Thermal correlation of the spin-½ XY ferromagnet on the hexagonal diamond lattice at T = 5

The infinite hexagonal diamond lattice has sites A, B, C and D in each cell (x,y,z). The bonds are A–B, A–B(−1,0,0), A–B(0,−1,0), A–D(0,0,−1), B–C, C–D, C–D(1,0,0), C–D(0,1,0) and their translates, where a bare letter means cell 0. Each site has Pauli matrices X, Y, Z, and H is the sum of −XᵢXⱼ − YᵢYⱼ over bonds. Bound ⟨X₁X₂⟩, where spin 1 is on A and spin 2 is on B, in any equilibrium state at temperature T = 5 that has all of H's symmetries.

Bounds are rounded outwards (lower ones down, upper ones up), unless marked "about". Gaps come from the printed numbers.

In equilibrium no local operator a can lower the free energy, which gives the energy–entropy balance ⟨a†[H,a]⟩/T ≥ ⟨a†a⟩ ln(⟨a†a⟩/⟨aa†⟩). The right side is convex, and so at least its tangent (1 + t)⟨a†a⟩ − c⟨aa†⟩ whenever c ≥ eᵗ.

Number the nearby sites 3 = B(−1,0,0), 4 = B(0,−1,0), 5 = D(0,0,−1), 6 = A(1,0,0), 7 = A(0,1,0), 8 = C. Then [H, X₁] = 2iZ₁Y₂ + 2iZ₁Y₃ + 2iZ₁Y₄ + 2iZ₁Y₅ and [H, Z₁] = 2iY₁X₂ − 2iX₁Y₂ + 2iY₁X₃ − 2iX₁Y₃ + 2iY₁X₄ − 2iX₁Y₄ + 2iY₁X₅ − 2iX₁Y₅, and so on. Symmetry, with complex conjugation, reduces the averages needed below to m₁ = ⟨X₁X₂⟩, m₂ = ⟨Z₁Z₂⟩, m₃ = ⟨X₁X₅⟩, m₄ = ⟨X₂X₃⟩, m₅ = ⟨X₂X₅⟩ and m₆ = ⟨Z₂Z₃⟩. Each inequality is scaled to whole numbers.

For a lower bound:
a = X₁X₂ + Y₁Y₂ − Z₁Z₂ has ⟨a†a⟩ = 3 + 4m₁ − 2m₂, ⟨aa†⟩ = 3 + 4m₁ − 2m₂ and ⟨a†[H,a]⟩ = 32m₁ + 16m₃ + 32m₄ + 16m₅, and with t = 0, c = 1 gives 2m₁ + m₃ + 2m₄ + m₅ ≥ 0.
a = X₂ + X₁ − iY₁Z₂ − iZ₁Y₂ has ⟨a†a⟩ = 4 + 4m₂, ⟨aa†⟩ = 4 + 8m₁ − 4m₂ and ⟨a†[H,a]⟩ = −8 + 32m₁ − 8m₂ + 16m₃, and with t = 1/4, c = 9/7 gives −51 + 584m₁ − 411m₂ + 112m₃ ≥ 0.
a = Z₂ − iX₁Y₂ + iY₁X₂ − Z₁ has ⟨a†a⟩ = 4 − 8m₁ − 4m₂, ⟨aa†⟩ = 4 + 8m₁ − 4m₂ and ⟨a†[H,a]⟩ = −16 + 64m₁ + 16m₂ + 16m₃ − 32m₄ − 16m₅, and with t = 1/4, c = 9/7 gives −107 + 1158m₁ + 107m₂ + 112m₃ − 224m₄ − 112m₅ ≥ 0.
Added with weights 423, 1, 4, these make −479 + 6062m₁ + 17m₂ + 983m₃ − 50m₄ − 25m₅ ≥ 0. As no m exceeds 1 in size, m₁ ≥ −298/3031, about −0.098.

For an upper bound:
a = X₂ + X₁ + iY₁Z₂ + iZ₁Y₂ has ⟨a†a⟩ = 4 + 8m₁ − 4m₂, ⟨aa†⟩ = 4 + 4m₂ and ⟨a†[H,a]⟩ = 8 + 48m₁ − 8m₂ + 16m₃ + 32m₄ + 16m₅, and with t = 3/2, c = 9/2 gives 12 − 13m₁ + 33m₂ + 4m₃ + 8m₄ + 4m₅ ≥ 0.
a = Z₂ + iX₁Y₂ − iY₁X₂ − Z₁ has ⟨a†a⟩ = 4 + 8m₁ − 4m₂, ⟨aa†⟩ = 4 − 8m₁ − 4m₂ and ⟨a†[H,a]⟩ = 16 + 64m₁ − 16m₂ + 16m₃ + 32m₄ + 16m₅, and with t = 2, c = 15/2 gives 53 − 178m₁ − 53m₂ + 8m₃ + 16m₄ + 8m₅ ≥ 0.
The positive operator (1 + Z₂Z₃)(1 + Z₁Z₃) gives 1 + 2m₂ + m₆ ≥ 0.
The positive operator (1 − X₂X₃)(1 − Y₂Y₃) gives 1 − 2m₄ − m₆ ≥ 0.
Added with weights 1, 1, 10, 10, these make 85 − 191m₁ + 12m₃ + 4m₄ + 12m₅ ≥ 0. As no m exceeds 1 in size, m₁ ≤ 113/191, about 0.592.

Imposing this for every a on k connected sites, at 12 equally spaced t up to ±1.375, with stationarity and positive density matrices on k + 1 sites, is a semidefinite program. Gaps are relative to a 14-site cluster's uncertified 0.18.
k | shapes of k sites | unknown averages | m₁ ≥ | m₁ ≤ | gap | time
1 | 1 | 4 | −0.337 | 1.000 | 743% | 0.1 s
2 | 2 | 8 | 0.049 | 0.526 | 265% | 0.3 s
3 | 2 | 89 | 0.080 | 0.411 | 184% | 2 s

At k = 3, the range is [−0.651, 0.651] without the balance inequalities, [0.062, 0.651] with only the negative t, [0.069, 0.412] with only the positive t, and [0.075, 0.464] with four t up to ±1.125. Leaving out stationarity changes neither end by as much as 0.001. At other temperatures, with the t spaced to suit, it is [0.041, 0.061] at T = 20, [0.066, 0.151] at T = 10, [0.061, 0.641] at T = 5/2 and [0.031, 0.650] at T = 5/4.